Exact dimer ground states of the spin-(½, ½, 1) bond-alternating diamond chain

Each cell n ∈ ℤ has spins aₙ, bₙ and cₙ of lengths ½, ½ and 1 (ħ = 1), in that order. With Tₙ = aₙ + bₙ,

H = D + λV, D = Σₙ 0.5 Tₙ², V = Σₙ [cₙ·Tₙ₊₁ + 2 cₙ·Tₙ].

Singlets on these dimers have energy 0. Bracket the range −λ₋ ≤ λ ≤ λ₊ in which no state is lower.

Bounds are rounded outwards (lower ones down, upper ones up), but values after ≈ are rounded to the nearest. Percentages come from the printed bounds.

If C is a spin, or a sum of spins, outside a dimer of total spin T, and has length at most ℓ, then −r T²/2 ≤ C·T ≤ ℓ T²/2, with r = 1 for ℓ = ½ and ℓ + 1 otherwise, the triplet being the worst case. H ≥ 0 as long as each dimer's term in D pays for its terms in λV.

For λ > 0, the terms of V, grouped by dimer, obey (cₙ₋₁ + cₙ)·Tₙ + cₙ·Tₙ ≥ −(3 + 2) Tₙ²/2, so λ₊ ≥ 1/5. H is also the sum of the translates of

0.5 T₂² + λ[c₁·T₂ + 2 c₂·T₂],

which on c₁…c₂ first turns negative at |λ| = 0.3333 for total spin 0, 0.2152 for 1 and 0.5774 for 2 (and no sooner for any other), so λ₊ ≥ 0.215.

Any state with ⟨λV⟩ < 0 wins once |λ| > ⟨D⟩/|⟨V⟩|. Trial states that gained little or nothing are left out. As a product state that repeats every two cells, couple a₁ with b₁ to a singlet, so that ⟨a₁·b₁⟩ = −3/4; couple c₁ with a₂ to total spin ½, pointing up, so that ⟨c₁·a₂⟩ = −1, ⟨cᶻ₁⟩ = 2/3 and ⟨aᶻ₂⟩ = −1/6; likewise c₂ with b₂, pointing up. Per cell this has ⟨D⟩ = 7/18 and ⟨V⟩ = −5/3, so λ₊ ≤ 7/30 ≈ 0.2333. The best state of a finite run, with singlets and unpolarized lone spins elsewhere, gives λ₊ ≤ 0.2153 on c₁…c₂ (total spin 1). Sharing each term among its copies in a cluster, equally or optimally, gives these lower bounds on λ₊:

best cluster tried of each length | equal shares | optimized | short of 0.2153 by | time
c₁…c₂ | 0.2152 | 0.2152 | 0.046% | 0.02 s

So 0.2152 ≤ λ₊ ≤ 0.2153. The lower bound comes from the row c₁…c₂, and the upper from the finite run c₁…c₂, by separate certificates that are not printed.

For λ < 0, the terms of −V, grouped by dimer, obey −(cₙ₋₁ + cₙ)·Tₙ − cₙ·Tₙ ≥ −(2 + 1) Tₙ²/2, so λ₋ ≥ 1/3.

As a product state that repeats every cell, point a₁, b₁, c₁ up. Per cell this has ⟨D⟩ = 1 and ⟨V⟩ = 3, so λ₋ ≤ 1/3. So λ₋ = 1/3 exactly.